A donor near a hard surface in a strong magnetic field

A unit charge sits at the origin, and the electron is kept to 0.5 < z by a hard wall, with no image forces. In effective atomic units the nonrelativistic electron has H = ½(p + A)² − 50 − 1/r, with A = 50(−y, x, 0), so B = 100, and the lowest Landau level is at 0. In the 3D continuum, enclose E, the lowest level with L_z = −2.

Bounds, including those on constants and percentages, are rounded outwards (lower ones down, upper ones up), as are the least and greatest depths; even an exact value may get a small safety margin. Gaps and percentages come from the printed numbers.

Since 1/r ≤ 1/z, one-dimensional hydrogen gives E ≥ −1/2.

The Landau level n costs 100n. Let Vₙ(z) be the attraction's element between levels 0 and n. A unit charge at the origin has V₀ = √50·[(3 − 4ζ² + 4ζ⁴)g + 6ζ − 4ζ³]/8, with ζ = √50·|z| and g = √π exp(ζ²) erfc ζ. That peaks at (3/8)√(50π) ≤ 4.7, where (Vₙ/V₀)² = 1/12, 3/128 and 5/512 for n = 1, 2, 3, and falls as 1/|z| − 0.03/|z|³. On n ≥ 1, a computed matrix norm gives 1/r ≤ 0.53n√B, so the attraction uses at most 0.53/√100 ≤ 0.054 of those levels' cost. Completing the square on them puts E between the lowest levels of the 1D wells V₀ and
  W = V₀ + Y/0.946,  Y = Σ Vₙχₙ over all n ≥ 1.
Freezing z gives χₙ = Vₙ/(100n), and Schur's test allows the smoothed χₙ = (100n + ½p_z²)⁻¹Vₙ, taken on the whole line. The table's Y is summed from unrounded Vₙ.
z | axial attraction | V₀ | V₁ | V₂ | frozen Y | smoothed Y
0.5 | 2.00 | 1.80 | 0.0937 | 0.011 | 8.8e-5 | 1.0e-4
0.55 | 1.82 | 1.67 | 0.0746 | 0.0075 | 5.6e-5 | 6.5e-5
0.6 | 1.67 | 1.55 | 0.0602 | 0.0053 | 3.6e-5 | 4.2e-5
0.7 | 1.43 | 1.35 | 0.0406 | 0.0028 | 1.7e-5 | 1.8e-5
0.9 | 1.11 | 1.07 | 0.0207 | 9.4e-4 | 4.3e-6 | 4.6e-6
1.5 | 0.667 | 0.658 | 0.00487 | 8.7e-5 | 2.4e-7 | 2.4e-7
4.5 | 0.222 | 0.222 | 1.89e-4 | 3.9e-7 | 3.6e-10 | 3.6e-10

The nodes of u″ = −q²u, q² = 2(depth + ε), count the levels below ε. Take ε = −0.277 with the frozen W's greatest depth in each step, and ε = −0.209 with V₀'s least. Start from u(0.5) = 0, and carry q and u′/u unrounded.
z | greatest | q | final u′/u | least | q | final u′/u
0.5 to 0.9 | 1.81 | 1.75 | 2.08 | 1.07 | 1.31 | 2.27
0.9 to 1.1 | 1.08 | 1.27 | 1.23 | 0.885 | 1.16 | 1.36
1.1 to 1.3 | 0.889 | 1.11 | 0.783 | 0.755 | 1.04 | 0.893
1.3 to 1.6 | 0.759 | 0.982 | 0.391 | 0.616 | 0.902 | 0.504
1.6 to 1.8 | 0.619 | 0.827 | 0.234 | 0.549 | 0.825 | 0.333
1.8 to 2 | 0.552 | 0.742 | 0.118 | 0.495 | 0.756 | 0.204
2 to 2.2 | 0.498 | 0.665 | 0.0283 | 0.45 | 0.694 | 0.103
2.2 to 2.5 | 0.453 | 0.593 | −0.0778 | 0.397 | 0.613 | −0.0107
2.5 to 2.8 | 0.4 | 0.496 | −0.156 | 0.355 | 0.540 | −0.0994
2.8 to 3.1 | 0.357 | 0.400 | −0.214 | 0.321 | 0.473 | −0.172
3.1 to 3.5 | 0.323 | 0.303 | −0.275 | 0.284 | 0.387 | −0.250
3.5 to 4 | 0.286 | 0.134 | −0.329 | 0.249 | 0.283 | −0.332
4 to 4.7 | 0.25 | 0.232i | −0.378 | 0.211 | 0.0632 | −0.437
4.7 to 5.8 | 0.213 | 0.358i | −0.403 | 0.171 | 0.276i | −0.666
Beyond 5.8 the depths 0.173 and 0 add a node if u′/u < −0.456 and −0.647. With 0 and 1 nodes, −0.277 ≤ E ≤ −0.209.

With fine steps, and χ₁ to χ_N smoothed and used in the trial f(z)(|0⟩ + Σχₙ|n⟩):
N | lower | upper | gap/binding | seconds
0 | −0.241232 | −0.241201 | 0.013% | 0.1
1 | −0.241233 | −0.241201 | 0.013% | 0.1
Relative gaps use the electron's binding energy at the best upper bound, 0.241201. The adiabatic approximation, which keeps V₀ alone, has its level between −0.241232 and −0.241201. So the fine steps account for a gap of at most 0.013%, and that approximation misses at most 0.013% of the binding. The binding energy is overstated 2.1 times by 1/r ≤ 1/z.

The adiabatic state has ⟨V₀⟩ ≈ 0.386, ⟨z⟩ ≈ 3.1 and √⟨z²⟩ ≈ 3.45 (uncertified), and rms distance from the axis √(6/100) ≈ 0.245.

Varying the wall's z:
wall's z | lower | upper
1 | −0.179414 | −0.179391
0 | −0.427799 | −0.427722
−0.2 | −0.68526 | −0.68507
−0.5 | −1.39438 | −1.39396
−1 | −2.02977 | −2.02927
−2 | −2.18386 | −2.18338